Seven quantum particles joined as a network of 13 bonds: bounds from springs

Seven distinguishable particles of mass 1 move in the one-dimensional continuum at zero total momentum. They are bonded along 12, 16, 17, 23, 26, 27, 36, 37, 46, 47, 56, 57, 67, and H = Σpᵢ²/2mᵢ + Σ_bonds v(r), with ħ = 1. Bound the ground-state energy E for v = √r and v = r³.

Bounds are rounded outwards (lower ones down, upper ones up), and the constants in their formulas in the safe direction. Percentages come from the printed numbers.

If the kinetic energy is at least Σap², with each p conjugate to its bond, then E is at least the sum of the lowest levels e(a) of ap² + v. The naive split divides each particle's 1/2m equally among its bonds. Any springs kr²/2 on the bonds give a split that wastes nothing: if their ground state has ⟨r²⟩ = (1/2)D on a bond, then a = kD²/2 and p = Σₗ⟨rₗ·r⟩pₗ/⟨r²⟩ (optimized Hall–Post). In the tables D, a and e are rounded down in turn, and sums count each bond of a row. For k = 1 the normal modes' z = ω² solve (z − 2)²(z − 3)(z − 5)(z − 7)² = 0, and are 2, 2, 3, 5, 7, 7, so Σω = ΣD ≈ 12.09.
bonds | naive a | D | a
12, 23 | 1/6 + 1/8 = 7/24 | 0.959495 | 0.460315
16, 17, 36, 37 | 1/6 + 1/12 = 1/4 | 0.911049 | 0.415005
26, 27 | 1/8 + 1/12 = 5/24 | 0.845980 | 0.357841
46, 47, 56, 57 | 1/4 + 1/12 = 1/3 | 1.019242 | 0.519427
67 | 1/12 + 1/12 = 1/6 | 0.755928 | 0.285713

For v = √r, scaling gives e(a) ≥ 1.05961 a^(1/5). The best springs obey k ∝ 1/D^(3/4), solved by iteration (0.06 s) and rounded.
bond | naive e | e at k = 1 | tuned k | D | a | e
12 (×2) | 0.828 | 0.90731 | 0.83 | 1.03743 | 0.44664 | 0.90185
16 (×4) | 0.803 | 0.88870 | 0.86 | 0.98190 | 0.41457 | 0.88851
26 (×2) | 0.774 | 0.86274 | 0.92 | 0.89960 | 0.37226 | 0.86959
46 (×4) | 0.850 | 0.92950 | 0.77 | 1.14557 | 0.50524 | 0.92436
67 | 0.740 | 0.82476 | 1 | 0.80451 | 0.32361 | 0.84557
Summing over bonds gives E ≥ 10.556 (naive), 11.63766 (k = 1) and 11.63993 (tuned k). Parabolas α + 0.982 kr²/2 that touch v lie above it, so envelope theory gives Σα + (1/2)Σω ≤ 8.238 + 5.545 × √0.982, and E ≤ 13.733. A Gaussian with variances sD has ⟨H⟩ ≤ 1.3861/s + 10.716 s^(1/4), so E ≤ 11.742 at s = 0.59. Write it as exp(−ρ²/4s). Any function of this hyperradius ρ sees at most −0.92407∇² + 7.0696 √ρ in 6 dimensions, the operator that reproduces those terms, so E ≤ 11.712.
Thus 11.63993 ≤ E ≤ 11.712. Relative to the best upper bound, the three splits fall short by 9.9%, 0.63% and 0.62%, and the envelope misses by 17%. Tuning the springs closes 3% of the gap left at k = 1.

For v = r³, scaling gives e(a) ≥ 1.02294 a^(3/5). The best springs obey k ∝ √D, solved by iteration (0.06 s) and rounded.
bond | naive e | e at k = 1 | tuned k | D | a | e
12 (×2) | 0.4884 | 0.64221 | 0.98 | 0.979302 | 0.469925 | 0.65023
16 (×4) | 0.4452 | 0.60350 | 0.95 | 0.934038 | 0.414402 | 0.60298
26 (×2) | 0.3991 | 0.55215 | 0.92 | 0.872268 | 0.349991 | 0.54485
46 (×4) | 0.5291 | 0.69050 | 1 | 1.026167 | 0.526509 | 0.69613
67 | 0.3491 | 0.48240 | 0.87 | 0.780868 | 0.265243 | 0.46135
Summing over bonds gives E ≥ 6.0213 (naive), 8.04712 (k = 1) and 8.04795 (tuned k). Parabolas α + 1.85 kr²/2 that touch v lie below it, so envelope theory gives Σα + (1/2)Σω ≥ −1.3517 + 5.9288 × √1.85, and E ≥ 6.7123. A Gaussian with variances sD has ⟨H⟩ ≤ 1.48223/s + 19.1915 s^(3/2), so E ≤ 8.0925 at s = 0.305. Functions of its hyperradius see at most −0.988154∇² + 1.16668 ρ³ in 6 dimensions, so E ≤ 8.0756.
Thus 8.04795 ≤ E ≤ 8.0756. Relative to the best upper bound, the three splits fall short by 25%, 0.35% and 0.34%, and the envelope misses by 17%. Tuning the springs closes 3% of the gap left at k = 1.